Casimir inequalities for the spin-5/2 Heisenberg J₁–J₂ chain

Each site n ∈ ℤ has a spin Sₙ of length 5/2 (ħ = 1), and

H = Σₙ [Sₙ·Sₙ₊₁ + Sₙ·Sₙ₊₂].

Bound the ground-state energy per site, e, in exact rationals by adding angular momenta.

Bounds and percentage ranges are rounded outwards (lower ends down, upper ends up), but a fraction's decimal after ≈ is rounded to the nearest. The gap and percentages come from the printed bounds.

Averaged over n, let x = ⟨Sₙ·Sₙ₊₁⟩ and y = ⟨Sₙ·Sₙ₊₂⟩, so that e = x + y. A block here is two groups of spins, with one coupling inside each and one between them. The pairs in a group of total length A add up to [A(A + 1) − Σs(s + 1)]/2, and groups of lengths A ≥ B have a scalar product in [−B(A + 1), AB]. A block's lowest level is a linear inequality on the means, and a linear program combines these.

Single bonds give x ≥ −35/4 and y ≥ −35/4, so e ≥ −35/4 − 35/4 = −35/2 = −17.5.

Blocks of three spins:
- With S₁ + S₃ of length 0, 1, 2, 3, 4 or 5, 4 S₂·(S₁ + S₃) + 7 S₁·S₃ is at least −245/4, −273/4, −273/4, −237/4, −165/4 or −65/4, so 8x + 7y ≥ −273/4 (the last optimum had −525/4).
- S₃·(S₁ + S₅) ≥ −5/2×(5 + 1), so y ≥ −15/2 (was −35/4).
Then e = (1/8)(8x + 7y) + (1/8)y ≥ −273/32 − 15/16 = −303/32 ≈ −9.4688. An optimal point is x = −63/32, y = −15/2. Such blocks of four, five or six gain nothing in x and y alone.

Bring in the uncoupled p = ⟨Sₙ·Sₙ₊₃⟩ and q = ⟨Sₙ·Sₙ₊₄⟩, which must cancel in the end:
- Of the 36 choices of length for S₁ + S₅ and S₂ + S₄, −3 (S₁ + S₅)·(S₂ + S₄) + S₁·S₅ + 5 S₂·S₄ is least at (0, 0), (5, 2) and (5, 3), the first giving 0 − 35/4 − 175/4 = −105/2, so −6x + 5y − 6p + q ≥ −105/2.
- Of the 11 choices of length for S₁ + S₂ + S₄ + S₅, 12 S₃·(S₁ + S₂ + S₄ + S₅) + 5 (S₁·S₂ + S₁·S₄ + S₁·S₅ + S₂·S₄ + S₂·S₅ + S₄·S₅) is least at 5 and 6, the first giving −180 − 25/2 = −385/2, so 34x + 29y + 10p + 5q ≥ −385/2.
- With S₁ + S₂ of length 0, 1, 2, 3, 4 or 5, −8 S₅·(S₁ + S₂) + 5 S₁·S₂ is at least −175/4, −235/4, −275/4, −295/4, −295/4 or −275/4, so 5x − 8p − 8q ≥ −295/4.
- With S₁ + S₅ of length 0, 1, 2, 3, 4 or 5, 2 S₃·(S₁ + S₅) + S₁·S₅ is at least −35/4, −59/4, −79/4, −91/4, −95/4 or −95/4, so 4y + q ≥ −95/4.
Then e = (5/256)(−6x + 5y − 6p + q) + (53/1792)(34x + 29y + 10p + 5q) + (5/224)(5x − 8p − 8q) + (5/448)(4y + q) ≥ −525/512 − 2915/512 − 1475/896 − 475/1792 = −15465/1792 ≈ −8.6300. An optimal point is x = −995/448, y = −11485/1792, p = 21305/3584, q = 845/448.

All two-group blocks of up to six among seven consecutive spins, with 6 unknowns, give e ≥ −8.5458 from 5 inequalities, a separate certificate that is not printed. The uncoupled p and q were picked with hindsight, by trying subsets of the means in this program's certificate.

From above, take products of blocks in which two groups at full length are coupled to their least total spin. The projection theorem gives the moments, and a bond between blocks has their product. Periods of 1, 2, 3, 4 and 6 sites were searched.
- Single spins, repeated every four sites: point S₁, S₄ up and S₂, S₃ down. Then x = (−2×25/4 + 2×25/4)/4 = 0 and y = −25/4, so e ≤ −25/4 = −6.25.
- Pairs: nothing lower was found.
- Up to four spins, repeated every four sites: couple S₁ + S₄ (spin 5) with S₃ to total spin 5/2, pointing up, so that, for example, ⟨S₁·S₃⟩ = −15/2, ⟨Sᶻ₁⟩ = 15/7 and ⟨Sᶻ₃⟩ = −25/14; point S₂ down. Then x = (−75/14 + 125/28 − 15/2 + 225/49)/4 = −745/784 and y = (−15/2 − 2×75/14 − 375/98)/4 = −270/49, so e ≤ −5065/784 ≈ −6.4605.

Numerically, weighted clusters of 5 spins certify e ≥ −8.390 (0.3 s), and a matrix-product state of bond dimension 32 certifies e ≤ −7.924 (1 s). The gap between the rational bounds −8.5458 (from all two-group blocks) and −5065/784 is 2.09, about 26% of |e| ≈ 7.924. By the numerical bounds, the rational lower bound's own error is 7 to 30% of that gap.

The matrix-product state has x = −1.802, y = −6.122, p = 3.905 and q = 3.034 (uncertified). Its excess over −15465/1792, which includes its own error, is the sum of each inequality's slack times its multiplier:

inequality | slack | multiplier | product
−6x + 5y − 6p + q ≥ −105/2 | 12.306 | 5/256 | 0.240
34x + 29y + 10p + 5q ≥ −385/2 | 7.914 | 53/1792 | 0.234
5x − 8p − 8q ≥ −295/4 | 9.228 | 5/224 | 0.206
4y + q ≥ −95/4 | 2.296 | 5/448 | 0.026

These products, from the rounded means, add up to 0.706.

With coupling J on the y bonds, e = x + Jy. Keep to coupled pairs. Other blocks then matter too, and give x ≥ −15/2, 4x + y ≥ −95/4, 16x + 5y ≥ −375/4, 5x + 2y ≥ −117/4, 2x + y ≥ −47/4 and 7x + 4y ≥ −177/4.

J | optimal x, y | e ≥
0 to 1/4 | −15/2, 25/4 | −15/2 + (25/4)J
1/4 to 5/16 | −25/4, 5/4 | −25/4 + (5/4)J
5/16 to 2/5 | −165/28, 3/28 | −165/28 + (3/28)J
2/5 to 1/2 | −23/4, −1/4 | −23/4 − (1/4)J
1/2 to 4/7 | −11/4, −25/4 | −11/4 − (25/4)J
4/7 to 7/8 | −147/68, −495/68 | −147/68 − (495/68)J
7/8 to 4 | −63/32, −15/2 | −63/32 − (15/2)J